Handy–Bessis bounds for the potential −0.5/r − 3r + 2r² (three dimensions, ℓ = 0)

A particle in three dimensions has H = ½p² + V(r), with V = −0.5/r − 3r + 2r² and ħ = m = 1. Its angular momentum is ℓ = 0. Bound the lowest level of this sector, E₀.

Bounds, including derived ones, are rounded outwards (lower ones down, upper ones up). Widths come from the printed numbers.

The reduced radial function u obeys −0.5u″ + Uu = Eu, with U = V, and vanishes at the origin like r. The lowest state has no node, so μₜ = ∫rᵗ Gu dr, with G = r, are the moments of a positive measure. For a test function Gh, (H − E)Gh = GR with
  R = −0.5h″ − r⁻¹h′ + (2r² − 3r − 0.5r⁻¹ − E)h.
At E = E₀, ∫GRu dr = 0. Taking h = rᵗ gives
  2μₜ₊₂ − 3μₜ₊₁ − Eμₜ − 0.5μₜ₋₁ − 0.5t(t + 1)μₜ₋₂ = 0
With μ₀ = 1, in terms of E, μ₁ and μ₋₁,
  μ₂ = 0.5E + 1.5μ₁ + 0.25μ₋₁
  μ₃ = 0.25 + 0.75E + 2.25μ₁ + 0.5Eμ₁ + 0.875μ₋₁
  μ₄ = (30 + 18E + 4E² + 58μ₁ + 24Eμ₁ + 21μ₋₁ + 2Eμ₋₁)/16
  μ₅ = (90 + 62E + 24E² + 282μ₁ + 108Eμ₁ + 8E²μ₁ + 65μ₋₁ + 20Eμ₋₁)/32

Their Hankel matrix must be positive, also when weighted by r⁻¹. For instance,
  μ₂ − μ₁² = 0.5E + 1.5μ₁ + 0.25μ₋₁ − μ₁² ≥ 0
  μ₁μ₃ − μ₂² = (−4E² + 4μ₁ − 12Eμ₁ − 4Eμ₋₁ + 8Eμ₁² + 2μ₁μ₋₁ − μ₋₁²)/16 ≥ 0
Where that fails, some h has R > 0, which the integral above forbids at E₀. At E = −0.8,
  h = r² − 5r + 6.6
  h′ = 2r − 5
  h″ = 2
  R = 2r⁴ − 13r³ + 29r² − 24.3r + 4.78 + 1.7r⁻¹
R is positive for r > 0, with minimum 0.12 at r ≈ 0.896. As h > 0 too, the local energy E + R/h exceeds E, and E₀ > −0.8 (Barta).
At E = −0.1,
  h = r⁴ − 6.5r³ + 12r² + 0.6r − 13.5
  h′ = 4r³ − 19.5r² + 24r + 0.6
  h″ = 12r² − 39r + 24
  R = 2r⁶ − 16r⁵ + 43.6r⁴ − 35.95r³ − 34.35r² + 73.56r − 37.65 + 6.15r⁻¹
R is positive for r > 0, with minimum 0.18 at r ≈ 1.51. Here h changes sign at r ≈ 2.13. Kept only where h < 0, so that hR < 0, the test function is a trial state of energy below E, so E₀ < −0.1.
The table has the best bounds found as more moments are used, each with an exactly checked h. Diagonalization guides the search for E. The interval's width is relative to the first excitation energy in this sector, E₁ − E₀ ≈ 2.91.

moments up to | matrix size | E₀ | width | seconds
r² | 2 | none | — | 0.02
r⁴ | 3 | ≥ −0.69 | — | 0.02
r⁶ | 4 | [−0.65, −0.18] | 0.16 | 0.03
r⁸ | 5 | [−0.383, −0.18] | 0.070 | 0.02
r¹⁰ | 6 | [−0.359, −0.322] | 0.013 | 0.04
r¹² | 7 | [−0.3418, −0.3358] | 0.0021 | 0.04
r¹⁴ | 8 | [−0.33863, −0.3372] | 4.9×10⁻⁴ | 0.05
r¹⁶ | 9 | [−0.33863, −0.33833] | 1.0×10⁻⁴ | 0.06
r²⁰ | 11 | [−0.3383930, −0.3383867] | 2.2×10⁻⁶ | 0.09
r²⁴ | 13 | [−0.33839026, −0.33838998] | 9.6×10⁻⁸ | 0.1

With moments up to r⁸: without the matrix weighted by r⁻¹, only E₀ ≥ −0.40 is found. Any positive factor may multiply both the measure and the test function, which changes the recursion. With moments up to r⁸, and factors scaled to the diagonalized state's size:

factor | E₀ | width
exp(−0.6r) | [−0.374, −0.27] | 0.036
exp(−1.6r) | [−0.40, −0.321] | 0.027
exp(−4r) | [−0.42, −0.325] | 0.033
exp(−0.3r²) | [−0.345, −0.328] | 0.0058
exp(−0.7r²) | [−0.3422, −0.333] | 0.0032
exp(−2r²) | ≤ −0.18 | —

With the factor exp(−0.7r²),
  R = −0.5h″ + (1.4r − r⁻¹)h′ + (1.02r² − 3r + 2.1 − 0.5r⁻¹ − E)h
  1.02μₜ₊₂ − 3μₜ₊₁ + [0.7(2t + 3) − E]μₜ − 0.5μₜ₋₁ − 0.5t(t + 1)μₜ₋₂ = 0
At E = −0.37,
  h = r⁴ − 6r³ + 12r² − 9.2r + 18.2
  h′ = 4r³ − 18r² + 24r − 9.2
  h″ = 12r² − 36r + 24
  R = 1.02r⁶ − 9.12r⁵ + 38.31r⁴ − 85.904r³ + 102.404r² − 60.204r + 13.554 + 0.1r⁻¹
R is positive for r > 0, with minimum 0.034 at r ≈ 0.757. Also h > 0, so E₀ > −0.37.
At E = −0.3,
  h = r⁴ + 1000r³ − 2700r² + 1800r − 9000
  h′ = 4r³ + 3000r² − 5400r + 1800
  h″ = 12r² + 6000r − 5400
  R = 1.02r⁶ + 1017r⁵ − 5746r⁴ + 16535.5r³ − 29130r² + 29190r − 14400 + 2700r⁻¹
R is positive for r > 0, with minimum 27 at r ≈ 0.563. Here h changes sign at r ≈ 3.06, so E₀ < −0.3.

moments up to | E₀ with this factor | width | seconds
r² | none | — | 0.01
r⁴ | [−0.72, −0.15] | 0.20 | 0.02
r⁶ | [−0.365, −0.306] | 0.020 | 0.02
r⁸ | [−0.3422, −0.333] | 0.0032 | 0.03
r¹⁰ | [−0.33879, −0.3376] | 4.1×10⁻⁴ | 0.04
r¹² | [−0.338436, −0.33829] | 5.0×10⁻⁵ | 0.05
r¹⁴ | [−0.3383951, −0.338379] | 5.5×10⁻⁶ | 0.04
r¹⁶ | [−0.3383908, −0.3383890] | 6.2×10⁻⁷ | 0.06
r²⁰ | [−0.33839021, −0.33839018] | 1.0×10⁻⁸ | 0.09

E₀ is concave in the coefficient of r⁻¹ in V, with slope ⟨r⁻¹⟩. The same method gives E₀ ≥ −0.4735845 at −0.6 and E₀ ≥ −0.2064543 at −0.4. The chords to E₀ ≤ −0.33839018 at −0.5 put ⟨r⁻¹⟩ in [1.319, 1.352], and diagonalization gives 1.335.

Perturbation theory about the Coulomb potential −1.6/r, whose lowest state is r exp(−1.6r), multiplies that state by 1 + h₁ + h₂ + …, with
  h₁ = (528r + 75r² − 200r³)/480
  h₂ = (50137227r² + 14466600r³ − 16413600r⁴ + 1920000r⁵ + 5120000r⁶)/58982400
Its partial sums, of the terms as rounded, compare with the best bounds on E₀ as follows.

order | energy term | sum | (sum − nearer bound)/(E₁ − E₀)
0 and 1 | 9/800 ≈ 0.011 | 0.011 | 0.12
2 | ≈ −1.340 | −1.329 | −0.34
3 | ≈ 13.672 | 12.343 | 4.4
4 | ≈ −289.288 | −276.945 | −95

Let E* be the lowest level for ℓ = 1. With test functions r² exp(−0.7r²) h,
  R = −0.5h″ + (1.4r − 2r⁻¹)h′ + (1.02r² − 3r + 3.5 − 0.5r⁻¹ − E)h
  1.02μₜ₊₂ − 3μₜ₊₁ + [0.7(2t + 5) − E]μₜ − 0.5μₜ₋₁ − 0.5t(t + 3)μₜ₋₂ = 0
  μ₂ = (−175 + 50E + 150μ₁ + 25μ₋₁)/51
  μ₃ = (−8325 + 2500E + 3335μ₁ + 850Eμ₁ + 2950μ₋₁)/867
  μ₄ = (−94875 − 41500E + 42500E² − 281325μ₁ + 255000Eμ₁ + 308625μ₋₁ + 21250Eμ₋₁)/44217
At E = 1.05,
  h = r⁴ − 7r³ + 13.3r² − 8.43r + 33.5
  h′ = 4r³ − 21r² + 26.6r − 8.43
  h″ = 12r² − 42r + 26.6
  R = 1.02r⁶ − 10.14r⁵ + 42.616r⁴ − 95.5486r³ + 118.785r² − 76.6055r + 19.79 + 0.11r⁻¹
R is positive for r > 0, with minimum 0.026 at r ≈ 0.978. Also h > 0, so E* > 1.05.
At E = 1.15,
  h = r² − 2.6r − 4
  h′ = 2r − 2.6
  h″ = 2
  R = 1.02r⁴ − 5.652r³ + 8.87r² + 1.75r − 13.1 + 7.2r⁻¹
R is positive for r > 0, with minimum 0.070 at r ≈ 1.07. Here h changes sign at r ≈ 3.69, so E* < 1.15.
Moments up to r²⁰ put E* in [1.05609175, 1.05609176], and E* − E₀ in [1.39448193, 1.39448197].